Casimir inequalities for the spin-1 Heisenberg two-leg ladder

Each cell n ∈ ℤ has spins aₙ and bₙ of length 1 (ħ = 1), and

H = Σₙ [2 (aₙ·aₙ₊₁ + bₙ·bₙ₊₁) + aₙ·bₙ].

Bound the ground-state energy per cell, e, in exact rationals by adding angular momenta.

Bounds and percentage ranges are rounded outwards (lower ends down, upper ends up), but a fraction's decimal after ≈ is rounded to the nearest. The gap and percentages come from the printed bounds.

Averaged over n, let x = ⟨aₙ·aₙ₊₁ + bₙ·bₙ₊₁⟩/2 and y = ⟨aₙ·bₙ⟩, so that e = 4x + y. A block here is two groups of spins, with one coupling inside each and one between them. The pairs in a group of total length A add up to [A(A + 1) − Σs(s + 1)]/2, and groups of lengths A ≥ B have a scalar product in [−B(A + 1), AB]. A block's lowest level, averaged over its images under the lattice's symmetries, is a linear inequality on the means, and a linear program combines these.

Single bonds give x ≥ −2 and y ≥ −2, so e ≥ −8 − 2 = −10.

Blocks of three spins:
- a₂·(a₁ + a₃) ≥ −1×(2 + 1), so x ≥ −3/2 (the last optimum had −2).
- a₁·(b₁ + a₂) ≥ −1×(2 + 1), so x + y ≥ −3 (was −4).
Then e = 3x + (x + y) ≥ −9/2 − 3 = −15/2 = −7.5. An optimal point is x = −3/2, y = −3/2.

Blocks of four spins:
- a₂·(a₁ + b₂ + a₃) ≥ −1×(3 + 1), so 2x + y ≥ −4 (was −9/2).
Then e = 2x + (2x + y) ≥ −3 − 4 = −7. An optimal point is x = −3/2, y = −1. Such blocks of five or six gain nothing in x and y alone.

All two-group blocks of up to six among seven consecutive spins (ordered a₁, b₁, a₂, …), with 7 unknowns, stay at −7.

From above, take products of blocks in which two groups at full length are coupled to their least total spin. The projection theorem gives the moments, and a bond between blocks has their product. Periods of 1, 2, 3 and 4 cells were searched.
- Single spins, repeated every two cells: point a₁, b₂ up and b₁, a₂ down. Then x = −1 and y = −1, so e ≤ −5.
- Pairs: nothing lower was found.
- Up to five spins, repeated every four cells: couple a₁ + b₂ + a₃ (spin 3) with a₂ to total spin 2, pointing up, so that, for example, ⟨a₁·a₂⟩ = −4/3, ⟨aᶻ₁⟩ = 8/9 and ⟨aᶻ₂⟩ = −2/3; likewise b₃ + a₄ + b₅ with b₄, pointing down. Then x = (−4×4/3 − 4×64/81)/8 = −86/81 and y = (−2×64/81 − 2×4/3)/4 = −86/81, so e ≤ −430/81 ≈ −5.3086.

Numerically, locally translation-invariant density matrices on 7 spins certify e ≥ −6.616 (0.5 s for the best cluster tried), and a matrix-product state of bond dimension 32 certifies e ≤ −6.317 (0.8 s). The gap between the rational bounds −7 and −430/81 is 1.69, about 27% of |e| ≈ 6.317. By the numerical bounds, the rational lower bound's own error is 22 to 41% of that gap.

The matrix-product state has x = −1.317 and y = −1.048 (uncertified). Its excess over −7, which includes its own error, is the sum of each inequality's slack times its multiplier:

inequality | slack | multiplier | product
x ≥ −3/2 | 0.183 | 2 | 0.366
2x + y ≥ −4 | 0.318 | 1 | 0.318

These products, from the rounded means, add up to 0.684.

With coupling J on the y bonds, e = 4x + Jy. The inequalities above give:

J | optimal x, y | e ≥
0 to 2 | −3/2, −1 | −6 − J
2 to 8 | −1, −2 | −4 − 2J